A moment hierarchy for spins 1/2 on a polyhedron of 12 triangles and 6 hexagons

All 20 sites have spin s = 1/2. H = Σ J Sᵢ·Sⱼ over 36 bonds:
J = 1 on the path 1–2–…–20, 1–9, 1–10, 2–4, 2–9, 2–10, 3–20, 5–17, 6–17, 7–9, 8–14, 10–12, 11–19, 13–15, 15–17, 15–18, 16–18, 18–20
It has 1,048,576 states and 12 site symmetries. Enclose its ground-state energy E₀.

Bounds are rounded outwards (lower ones down, upper ones up). Gaps and percentages come from the printed bounds.

Luttinger–Tisza. As a matrix, J + diag(μ) ⪰ 0 for μ = 1 on {1,16} and 2 on {2…15,17,18,19,20}. Then H + ½Σ μSᵢ² is a sum of squares, and E₀ ≥ −½Σ μ s(s+1) = −½(2×1×0.75 + 18×2×0.75) ≥ −14.2500. With s² instead, unentangled states have ⟨H⟩ ≥ −4.7500.

Or split H into solvable pieces and their symmetry images, and add up the minima. S(A) sums the spins on the sites A:
  0.5 S(1,2,9,10)² ≥ 0; likewise S(15,16,17,18)²
  0.5 S(2,3,4)² ≥ 0.5×(1/2)×(3/2) = 0.375; likewise S(5,6,17)², S(7,8,9)², S(10,11,12)², S(13,14,15)² and S(18,19,20)²
  S₃·S₂₀ ≥ −(1/2)×(1/2 + 1) = −0.75; likewise S₄·S₅, S₆·S₇, S₈·S₁₄, S₁₁·S₁₉ and S₁₂·S₁₃
Subtract the squares' s(s+1) terms, 13×0.75 = 9.75. So E₀ ≥ 6×0.375 − 6×0.75 − 9.75 = −12. Luttinger–Tisza's optimum would make 0.5 S(2,3,4)² ≈ 0.00, below its minimum.

Singlets on 1–10, 2–9, 3–20, 4–5, 6–7, 8–14, 11–19, 12–13, 15–18, 16–17 give E₀ ≤ −10×0.75 = −7.5.

Matrix-product states of spin 0 keeping 10, 30, 100 and 250 multiplets (3 s) certify E₀ ≤ −9.0020, −9.1755, −9.1851 and −9.1852. From below, minimize ⟨H⟩ over moments that obey ⟨O†O⟩ ≥ 0 for O in a growing span of operators, and two commutator conditions that any ground state meets. Quadratics are Sᵢ·Sⱼ, Sᵢ×Sⱼ and the symmetric traceless tensors SᵢᵃSⱼᵇ. Gaps are relative to the best trial energy, −9.1852:
  the identity and the 20 spins, which is Luttinger–Tisza with the best μ (23 moments, <0.1 s): E₀ ≥ −14.2500, gap 55%
  + quadratics on the 36 bonds (186 moments, 0.1 s): E₀ ≥ −9.8673, gap 7.4%
  + quadratics on 96 pairs within distance 2 (836 moments, 1 s): E₀ ≥ −9.7039, gap 5.6%
  + quadratics on all 190 pairs (1313 moments, 6 s): E₀ ≥ −9.5089, gap 3.5%
  + ⟨[H, Sᵢ·Sⱼ×Sₖ]⟩ = 0 (1313 moments, 6 s): E₀ ≥ −9.4787, gap 3.2%
  + ⟨[O†, [H, O]]⟩ ≥ 0 (1313 moments, 14 s): E₀ ≥ −9.4172, gap 2.5%
  + Sᵢ(Sⱼ·Sₖ) and Sᵢ·Sⱼ×Sₖ on connected sites (3598 moments, 39 s): E₀ ≥ −9.2706, gap 0.93%
So −0.46353 ≤ E₀/20 ≤ −0.45926. Entanglement gains at least −4.75 + 9.1852 = 4.4352, and the enclosure's width, 0.0854, is 1.9% of that.

The quadratics gain 4.7411 in reaching −9.5089. That bound falls to −9.5907 (2% of the gain lost) without Sᵢ·Sⱼ, falls to −9.6512 (3% of the gain lost) without Sᵢ×Sⱼ and falls to −9.5488 (under 1% of the gain lost) without the tensors.

Uncertified mean ⟨Sᵢ·Sⱼ⟩ in the last relaxation (trial state in brackets), for 79 of the 190 pairs:
  distance 1: −0.237 (−0.237) on 6 pairs like 1–2, −0.197 (−0.176) on 12 pairs like 2–3, −0.174 (−0.183) on 6 pairs like 2–9, −0.159 (−0.171) on 6 pairs like 3–4, −0.581 (−0.587) on 6 pairs like 3–20
  distance 2: 0.036 (0.021) on 12 pairs like 1–3, 0.112 (0.108) on 12 pairs like 2–5
  distance 3: −0.040 (−0.027) on 12 pairs like 1–5
  distance 4: 0.042 (−0.004) on 6 pairs like 1–15
  distance 5: −0.137 (0.004) on 1–16
The pieces' gap of 31% arises as the trial state's unrounded correlations give 0.5 S(1,2,9,10)² ≈ 0.24 against 0, 0.5 S(2,3,4)² ≈ 0.60 against 0.375 and S₃·S₂₀ ≈ −0.59 against −0.75.

With ⟨H⟩ at most the trial energy, quadratics and commutators certify that in any ground state ⟨Sᵢ·Sⱼ⟩, averaged over the 6 pairs like 3–4, is in [−0.378, −0.011], out of [−0.75, 0.25]. Likewise S(S+1) ≤ 2.5, so the total spin is at most 1.